Relaxation rate of a facilitated spin chain with a softened constraint

In equilibrium the sites of an infinite chain independently hold 0 or 1, with probabilities 2/3 and 1/3. Site i is redrawn at rate 1 if at least one of the sets {i + 1, i + 2}, {i + 2, i + 3} and {i − 1, i + 1, i + 3} holds only 1's, and at rate 1/20 otherwise. Bound the generator's gap Δ.

All bounds are rounded outwards (lower ones down, upper ones up). The percentage width comes from the printed bounds, as does the percentage after “at least”, which is rounded down.

Minus the generator is H = Σhᵢ, where hᵢ = g(1 − average over site i), and the rate g depends on the context, which is written with a dot for that site. Comparison with independent sites gives Δ ≥ 1/20.

On 2 free sites (in parentheses) between fixed ones, the slowest blocks of H are
0(00,01,10,11)000 (and 4 more with this spectrum): [[2,−1,−1,0], [−2,3,0,−1], [−2,0,3,−1], [0,−2,−2,4]]/60, eigenvalues 0, 1/20 (×2), 1/10
0(00,01,10,11)011: [[21,−20,−1,0], [−40,41,0,−1], [−2,0,22,−20], [0,−2,−40,42]]/60, eigenvalues 0, 1/20, 1, 21/20
0(00,01,10,11)100 (and 2 more with this spectrum): [[2,−1,−1,0], [−2,22,0,−20], [−2,0,3,−1], [0,−40,−2,42]]/60, characteristic polynomial x(20x − 1)(600x² − 660x + 41), eigenvalues 0, 1/20, (33 − √843)/60, (33 + √843)/60
0(00,01,10,11)101 (and 1 more with this spectrum): [[2,−1,−1,0], [−2,22,0,−20], [−2,0,22,−20], [0,−40,−40,80]]/60, characteristic polynomial x(30x − 11)(30x² − 52x + 3), eigenvalues 0, (26 − √586)/30, 11/30, (26 + √586)/30
1(00,01,10,11)011: [[21,−20,−1,0], [−40,60,0,−20], [−2,0,22,−20], [0,−40,−40,80]]/60, characteristic polynomial x(x − 1)(60x² − 123x + 25), eigenvalues 0, 0.229, 1, 1.82

On 3 free sites, the slowest blocks of H are
0(000,001,010,011,100,101,110,111)000 (and 3 more with this spectrum): [[3,−1,−1,0,−1,0,0,0], [−2,4,0,−1,0,−1,0,0], [−2,0,4,−1,0,0,−1,0], [0,−2,−2,24,0,0,0,−20], [−2,0,0,0,4,−1,−1,0], [0,−2,0,0,−2,5,0,−1], [0,0,−2,0,−2,0,5,−1], [0,0,0,−40,0,−2,−2,44]]/60, characteristic polynomial x(20x − 1)²(10x − 1)²(18000x³ − 22500x² + 3630x − 137), eigenvalues 0, 1/20 (×2), 0.0569, 1/10 (×2), 0.125, …
0(000,001,010,011,100,101,110,111)010 (and 1 more with this spectrum): [[3,−1,−1,0,−1,0,0,0], [−2,4,0,−1,0,−1,0,0], [−2,0,4,−1,0,0,−1,0], [0,−2,−2,24,0,0,0,−20], [−2,0,0,0,4,−1,−1,0], [0,−2,0,0,−2,24,0,−20], [0,0,−2,0,−2,0,5,−1], [0,0,0,−40,0,−40,−2,82]]/60, characteristic polynomial x(20x − 1)(10x − 1)(1800x² − 840x + 47)(36000x³ − 67800x² + 11060x − 407), eigenvalues 0, 1/20, 0.0544, (14 − √102)/60, 1/10, …

Upper bounds. A test function Σₓe^(ikx)uₓ gives Δ ≤ f/S, its Dirichlet form over its variance, per site. Below, [w] is 1 where the string w occurs and 0 elsewhere. For u = [00000] at k = 0, f sums probability × rate × |change|² over one direction of each move that contributes: 0000(1→0)0000 256/19683 × 1/30 × 25; 0000(1→0)0001 128/19683 × 1/30 × 16; 0000(1→0)001 64/6561 × 1/30 × 9; 0000(1→0)010 64/6561 × 1/30 × 4; 0000(1→0)011 32/6561 × 2/3 × 4; 0000(1→0)10 32/2187 × 1/30 × 1; 0000(1→0)11 16/2187 × 2/3 × 1; 1000(1→0)0000 128/19683 × 1/30 × 16; 1000(1→0)0001 64/19683 × 1/30 × 9; 1000(1→0)001 32/6561 × 1/30 × 4; 1000(1→0)010 32/6561 × 1/30 × 1; 1000(1→0)011 16/6561 × 2/3 × 1; 100(1→0)0000 64/6561 × 1/30 × 9; 100(1→0)0001 32/6561 × 1/30 × 4; 100(1→0)001 16/2187 × 1/30 × 1; 10(1→0)0000 32/2187 × 1/30 × 4; 10(1→0)0001 16/2187 × 1/30 × 1; 1(1→0)0000 16/729 × 1/30 × 1. S is the Fourier sum of the covariances at all distances, and both come from unrounded values. The best few distinct bounds from each length of string, with k the best multiple of π/2 or π/3 for each u:
u | mean | covariance at distance 0, 1, … | k | S | f | Δ ≤
[0] | 2/3 | 2/9 | 0 | 2/9 | 202/3645 | 101/405
[00] | 4/9 | 20/81, 8/81 | 0 | 4/9 | 106/1215 | 53/270
[10] | 2/9 | 14/81, −4/81 | π | 22/81 | 44/729 | 2/9
[000] | 8/27 | 152/729, 80/729, 32/729 | 0 | 376/729 | 2/27 | 27/188
[100] | 4/27 | 92/729, −16/729, −16/729 | π/2 | 124/729 | 284/10935 | 71/465
[0000] | 16/81 | 1040/6561, 608/6561, 320/6561, 128/6561 | 0 | 3152/6561 | 2032/32805 | 127/985
[00000] | 32/243 | 0.114, 0.0704, 0.0412, 0.0217, … | 0 | 0.398 | 0.0505 | 0.127
[000000] | 64/729 | 0.0801, 0.0508, 0.0313, 0.0183, … | 0 | 0.308 | 0.0402 | 0.131
Optimizing u on 2, 3, 7, 9 sites (2, 4, 64, 256 parameters, 0.7 s) gives Δ ≤ 0.196, 0.121, 0.0780, 0.0762 at k = 0.

Lower bounds. Let εₘ be the least nonzero level of m consecutive terms with the worst fixed boundary. Terms more than 3 apart commute, so their products are ≥ 0, and ‖h‖ ≤ 1. Squaring the block and adding its translates, as Knabe did, then gives Δ ≥ (mεₘ − 3²)/(m − 3), which no length below makes positive. More flexibly, a semidefinite program makes Σᵢⱼhᵢhⱼ/(m − |i − j|) − γΣhᵢ/m + Y⊗1 − 1⊗Y ≥ 0 on the block, where Y acts on the excited states of m − 1 terms, within each class of strings that they connect. Over all translates Y cancels and only distant products are missing, so H² ≥ γH and Δ ≥ γ.
m | largest matrix | εₘ ≥ | that boundary | unknowns in Y | γ | seconds
4 | 16 | 1/20 | 0…000 | 448 | fails (≈ −0.17) | 0.1
5 | 32 | 1/20 | 0…000 | 1920 | 0.00428 | 2
6 | 64 | 1/20 | 0…000 | 7936 | 0.0590 | 78
7 | 128 | 0.049999 | 0…000 | – | not run | 0.08
8 | 256 | 0.049999 | 0…000 | – | not run | 0.4

What mattered at m = 5. Each version of that inequality is limited by a worst block state (uncertified), whose products at distance 0, 1, … add up to about the best γ, in units of its energy. With Y = 0 it has <1, 53, 9, 5, 33% of its energy on successive terms, whereas Y forces equal shares.
version | % of its energy in the leading contexts | products by distance | γ
Y = 0 | 1·011: 42, 0·011: 19, 0·010: 10, 0·001: 6, the rest: 23 | 0.708, 0.130, −0.164, −1.105, 0.002 | none
no products beyond distance 3 | 1·000: 13, 0·000: 10, 1·011: 10, 0·100: 8, the rest: 59 | 0.411, −0.020, −0.206, −0.246 | none
full | 1·000: 13, 1·011: 12, 0·100: 11, 0·000: 10, the rest: 54 | 0.4032, −0.0017, −0.1792, −0.2457, 0.0275 | 0.00428

So 0.0590 ≤ Δ ≤ 0.0762, a width of 23% of the upper bound. The level ε₈ ≤ 0.050001, with ≈0, ≈0, ≈0, ≈0, ≈0, ≈0, 33, 67% of its energy on successive terms (averaged over its degenerate states), lies at least 15% below Δ: the ends put it inside the bulk gap.